Blume–Emery–Griffiths model on the AlB₂-type lattice, with J₁, J₂, J₃, K₁ and D

The infinite AlB₂-type lattice consists of the integer points (x, y, z) with z even and x − y divisible by 3 (type A), or z odd and x − y not divisible by 3 (type B), with metric R² = 2x² + 2xy + 2y² + z². Each site has a spin S = 0 or ±1, and H = Σ J SᵢSⱼ + Σ K Sᵢ²Sⱼ² + Σ D Sᵢ², counting each pair once, with couplings labelled by symmetry class.

class | R² | example | pairs per site
1 | 2 | (1,0,1) to (0,1,1), B–B | 1
2 | 3 | (0,0,0) to (1,0,1), A–B | 4
3 | 4 | (1,0,−1) to (1,0,1), B–B | 2/3

Bound the ground-state energy per site, E₀, for (J₁, J₂, J₃, K₁, D) = (6, 2, 2, 4, 3), (8, 5, −1, 5, 7) and (5, −3, 3, 5, −1).

With spatial averages Q = ⟨S²⟩, C = ⟨SᵢSⱼ⟩ and X = ⟨Sᵢ²Sⱼ²⟩, the energy per site is E = J₁C₁ + 4J₂C₂ + (2/3)J₃C₃ + K₁X₁ + (1/3)DQ_A + (2/3)DQ_B. An inequality that holds in every state of a small cluster can be averaged over all the cluster's symmetry images. That makes it a linear constraint on these moments in any configuration, periodic or not. Below, a, b, c, … are the values on a cluster's sites, in order, and brackets give the classes of their pairs. Each step adds a constraint that the last optimum violates, and minimizes E again. The steps were picked from a wider search, with the final certificate known.

For (6, 2, 2, 4, 3), E = Q_A + 2Q_B + 6C₁ + 8C₂ + (4/3)C₃ + 4X₁. Term by term, E ≥ −46/3 at the moments (Q_A, Q_B, C₁, C₂, C₃, X₁) = (0, 0, −1, −1, −1, 0).
On the pair a (1,0,1), b (0,1,1) [types BB; in class 1], ab + a²b² ≥ 0 in all 3² states, so L₁ = C₁ + X₁ ≥ 0. It was −1 at the last optimum; now linear programming gives E ≥ −34/3 at (0, 0, −1, −1, −1, 1).
On the sites of L₁, a² + b² − 2a²b² ≥ 0 in all 3² states, so L₂ = Q_B − X₁ ≥ 0. It was −1; now E ≥ −28/3 at (0, 0, 0, −1, −1, 0).
On (0,0,0), (1,0,1) [types AB; in class 2], a² + ab ≥ 0 in all 3² states, so L₃ = Q_A + C₂ ≥ 0. It was −1; now E ≥ −25/3 at (1, 0, 0, −1, −1, 0).
On the triangle a (0,0,0), b (1,0,1), c (0,1,1) [types ABB; bc in class 1; ab, ac in 2], 2a² + 2ab + 2ac + bc + b²c² ≥ 0 in all 3³ states, so L₄ = 2Q_A + C₁ + 4C₂ + X₁ ≥ 0. It was −2; now E ≥ −13/3 at (1, 0, 0, −1/2, −1, 0).
On the sites of L₄, b² + c² + ab + ac + bc − b²c² ≥ 0 in all 3³ states, so L₅ = 2Q_B + C₁ + 2C₂ − X₁ ≥ 0. It was −1; now E ≥ −10/3 at (1, 1/2, 0, −1/2, −1, 0).
On (1,0,−1), (0,0,0), (1,0,1) [types BAB; ab, bc in 2; ac in 3], a² + c² + ab + 2ac + bc ≥ 0 in all 3³ states, so L₆ = Q_B + C₂ + C₃ ≥ 0. It was −1; now E ≥ −8/3 at (1, 1, −1/2, −1/2, −1/2, 1/2).
On the sites of L₁, −a² − b² + a²b² ≥ −1 in all 3² states, so L₇ = 1 − 2Q_B + X₁ ≥ 0. It was −1/2; now E ≥ −2 at (1, 1/2, 0, −1/2, 0, 0).
The certificate is E + 2 = (7/2)L₁ + (5/6)L₄ + (5/3)L₅ + (4/3)L₆ + (4/3)L₇ + (2/3)(1 − Q_A), in which no term is negative. From above, a search of periodic cells suggests S = −1 where 4x − 4y + 3z ≡ 0, 6 mod 12; S = +1 for 1, 11; otherwise S = 0 (6-site cell). Per cell SᵢSⱼ sums to 0 over 6, −12 over 24 and 0 over 4 pairs, which matches the optimum, so E₀ = −2.
Relative to the ordering energy (a uniformly random configuration’s energy minus this one’s), 34/9 + 2 = 52/9, the gap went 231%, 162%, 127%, 110%, 40%, 23%, 12%, 0, and dropping one constraint reopens it to 55% (L₁), 8.7% (L₄), 29% (L₅), 23% (L₆) or 12% (L₇). For general couplings the multipliers are (3J₁ − 6J₂ + 3K₁ + D)/6 on L₁, (6J₂ + 3K₁ + D − 3J₁ − 2J₃)/6 on L₄, (3J₁ + J₃ − 3K₁ − D)/3 on L₅, 2J₃/3 on L₆, (3J₁ + 2J₃ − 3K₁ − 2D)/3 on L₇ and (6J₂ + 3K₁ − 3J₁ − 2J₃)/3 on (1 − Q_A). Varying K₁ alone, the proof holds for 10/3 ≤ K₁ ≤ 16/3. Below 10/3 the structure is beaten by S = −1 where 4x − 4y + 3z ≡ 1, 11 mod 12; S = +1 for 5, 7; otherwise S = 0 (6-site cell), with moments (0, 1, −1, 0, −1, 1).

For (8, 5, −1, 5, 7), E = (7/3)Q_A + (14/3)Q_B + 8C₁ + 20C₂ − (2/3)C₃ + 5X₁. With L₁ to L₇, E ≥ −6 at (1, 1/2, 0, −1/2, 1, 0).
On (1,0,−1), (1,0,1) [types BB; in class 3], the integer N = b−a has ⟨N⟩ = 0 and ⟨N²⟩ = 2Q_B − 2C₃, so N(N−1) ≥ 0 gives L₈ = Q_B − C₃ ≥ 0. It was −1/2; now E ≥ −17/3 at (1, 1/2, 0, −1/2, 1/2, 0).
The certificate is E + 17/3 = 2L₁ + 4L₄ + 2L₅ + (2/3)L₈ + (17/3)(1 − Q_A) + X₁. Take S = −1 where x − y ≡ 1 mod 3; S = +1 for 0; otherwise S = 0 (3-site cell). Per cell SᵢSⱼ sums to 0 over 3, −6 over 12 and 1 over 2 pairs, which matches the optimum, so E₀ = −17/3.
Relative to the ordering energy, 62/9 + 17/3 = 113/9, the gap went 2.7%, 0, and dropping one constraint reopens it to 16% (L₄), 14% (L₅) or 2.7% (L₈). Dropping just L₁ costs nothing. As C₁ = L₁ − X₁, any configuration within ε of E₀ has −ε ≤ C₁ ≤ (1/2)ε.

For (5, −3, 3, 5, −1), E = −(1/3)Q_A − (2/3)Q_B + 5C₁ − 12C₂ + 2C₃ + 5X₁. With L₁ to L₈, E ≥ −15 at (1, 1, −1, 1, −1, 1).
On the sites of L₆, a² + c² − ab + 2ac − bc ≥ 0 in all 3³ states, so L₉ = Q_B − C₂ + C₃ ≥ 0. It was −1; now E ≥ −13 at (1, 1, −1, 1, 0, 1).
On the sites of L₄, b² + c² − ab − ac + bc − b²c² ≥ 0 in all 3³ states, so L₁₀ = 2Q_B + C₁ − 2C₂ − X₁ ≥ 0. It was −2; now E ≥ −20/3 at (1, 1/2, 0, 1/2, 0, 0).
The certificate is E + 20/3 = (19/3)L₇ + 2L₉ + 5L₁₀ + (1/3)(1 − Q_A) + (11/3)X₁. Take S = 0 where 4x − 4y + 3z ≡ 1, 11 mod 12; otherwise S = +1 (6-site cell). Per cell SᵢSⱼ sums to 0 over 6, 12 over 24 and 0 over 4 pairs, which matches the optimum, so E₀ = −20/3.
Relative to the ordering energy, 14/9 + 20/3 = 74/9, the gap went 101%, 77%, 0, and dropping one constraint reopens it to 77% (L₇), 36% (L₉) or 77% (L₁₀). The simpler choice of S = 0 where x − y ≡ 1 mod 3; otherwise S = −1 (3-site cell) has moments (1, 1/2, 0, 1/2, 1/2, 0), so the certificate's nonzero term is L₉ = 1/2, and it lies 2·(1/2) = 1 above the lower bound.

The searches whose results were kept took 0.3 s.